Quantum Max Cut on a 3-regular triangle-free graph with 10 vertices and 15 edges, with weights

On 10 qubits, hᵢⱼ = (1 − SWAPᵢⱼ)/2 projects on a singlet. Bound the top eigenvalue λ of Σ w hᵢⱼ over the 15 edges:
w = 3 on 6–7
w = 2 on 1–5, 1–8, 3–7, 4–5, 4–10, 5–6, 6–10, 8–9, 9–10
w = 1 on 1–2, 2–3, 2–9, 3–4, 7–8

Bounds are rounded outwards (lower ones down, upper ones up). Percentages come from the printed bounds, and the share of λ that the matching achieves is rounded down.

Any state's score bounds λ from below. A maximum cut, {1,3,4,6,9} | {2,5,7,8,10}, misses 3–4, 7–8, and scores 24/2 as a product state. Singlets on the matching 1–5, 2–3, 4–10, 6–7, 8–9 leave 1/4 on the other edges, and score 10 + 16/4 = 14.

From above, a star of d edges has Σh ≤ (d+1)/2, so the positive parts of 2⟨h⟩ − 1 form a fractional matching. Its dual, yᵢ + yⱼ ≥ w with y = 5/2 on {7}, 3/2 on {5,8,10} and 1/2 on {1,2,3,4,6,9}, gives λ ≤ (26 + 10)/2 = 18.

Squares of Hermitian operators are nonnegative, and expand by h² = h and {hᵢⱼ, hᵢₖ} = (hᵢⱼ + hᵢₖ − hⱼₖ)/2. Images are under (1 9)(5 10).
  (9 − 4(h₁,₂ + h₁,₅) − 5h₁,₈)² = 81 − 38(h₁,₂ + h₁,₅) − 45h₁,₈ − 8h₂,₅ − 10(h₂,₈ + h₅,₈), weight 8, 2 images
  (4 − 3h₂,₃ − h₃,₄ − 2h₃,₇)² = 16 − 10.5h₂,₃ − 4.5h₃,₄ − 8h₃,₇ − 1.5h₂,₄ − 3h₂,₇ − h₄,₇, weight 29
  (7 − 2h₃,₄ − 4(h₄,₅ + h₄,₁₀))² = 49 − 16h₃,₄ − 28(h₄,₅ + h₄,₁₀) − 4(h₃,₅ + h₃,₁₀) − 8h₅,₁₀, weight 11
  (2 − (h₁,₅ + h₄,₅ + h₅,₆))² = 4 − 2(h₁,₅ + h₄,₅ + h₅,₆) − 0.5(h₁,₄ + h₁,₆ + h₄,₆), weight 150, 2 images
  (5 − 2(h₅,₆ + h₆,₁₀) − 3h₆,₇)² = 25 − 11(h₅,₆ + h₆,₁₀) − 15h₆,₇ − 3(h₅,₇ + h₇,₁₀) − 2h₅,₁₀, weight 28
  (4 − 2h₃,₇ − 3h₆,₇ − h₇,₈)² = 16 − 8h₃,₇ − 10.5h₆,₇ − 4.5h₇,₈ − 3h₃,₆ − h₃,₈ − 1.5h₆,₈, weight 47
  (5 − 3(h₁,₈ + h₈,₉) − h₇,₈)² = 25 − 15(h₁,₈ + h₈,₉) − 6h₇,₈ − 1.5(h₁,₇ + h₇,₉) − 4.5h₁,₉, weight 16
The weighted sum is ≥ 0, with constant 2×8×81 + 29×16 + 11×49 + 2×150×4 + 28×25 + 47×16 + 16×25 = 5351. Dropping non-edges, each coefficient of −h should reach 304w:
  1–2, 2–9: 8×38 = 304
  1–5, 9–10: 8×38 + 150×2 = 604, short by 4 each
  1–8, 8–9: 8×45 + 16×15 = 600, short by 8 each
  2–3: 29×10.5 = 304.5
  3–4: 29×4.5 + 11×16 = 306.5
  3–7: 29×8 + 47×8 = 608
  4–5, 4–10: 11×28 + 150×2 = 608
  5–6, 6–10: 150×2 + 28×11 = 608
  6–7: 28×15 + 47×10.5 = 913.5
  7–8: 47×4.5 + 16×6 = 307.5
Since h ≤ 1, λ ≤ (5351 + 24)/304 < 17.6810.

Diagonalization certifies 16.16683 ≤ λ ≤ 16.16684. Measured from the lower end, the stars are 11% off and these squares 9.4%. At level k of a hierarchy, a semidefinite program finds the best sum of squares of degree-k polynomials in Paulis or swaps:
  Pauli level 1 (31 moments): λ ≤ 23.0428, 43% off
  swap level 1 (385 moments, 0.1 s): λ ≤ 16.4511, 1.8% off
  Pauli level 2 (385 moments, 0.2 s): λ ≤ 16.2240, 0.35% off
  swap level 1 plus products of two edges (1326 moments, 2 s): λ ≤ 16.16684, <0.001% off

Uncertified ⟨h⟩ at swap level 1 (in brackets, the top eigenstate), for one edge of each symmetry class: 0.57 (0.58) on 1–2, 0.62 (0.59) on 1–5, 0.72 (0.72) on 1–8, 0.70 (0.66) on 2–3, 0.26 (0.15) on 3–4, 0.70 (0.76) on 3–7, 0.71 (0.72) on 4–5, 0.57 (0.57) on 5–6, 0.73 (0.69) on 6–7, 0.28 (0.18) on 7–8.

Total spin 5 scores 0. For each lower total spin S, the top eigenvalue, and its bound from swap level 1 with ⟨hS²⟩ = S(S+1)⟨h⟩ imposed:
  S = 4, irrep [9,1], dimension 10 − 1 = 9: 5.625; bound 5.625
  S = 3, irrep [8,2], dimension 45 − 10 = 35: 9.821; bound 10.220
  S = 2, irrep [7,3], dimension 120 − 45 = 75: 13.230; bound 13.663
  S = 1, irrep [6,4], dimension 210 − 120 = 90: 15.260; bound 15.688
  S = 0, irrep [5,5], dimension 252 − 210 = 42: 16.167; bound 16.410
Only S = 0 has a bound reaching λ.

By the printed squares alone, the matching achieves 14/17.6810 ≥ 79.1% of λ.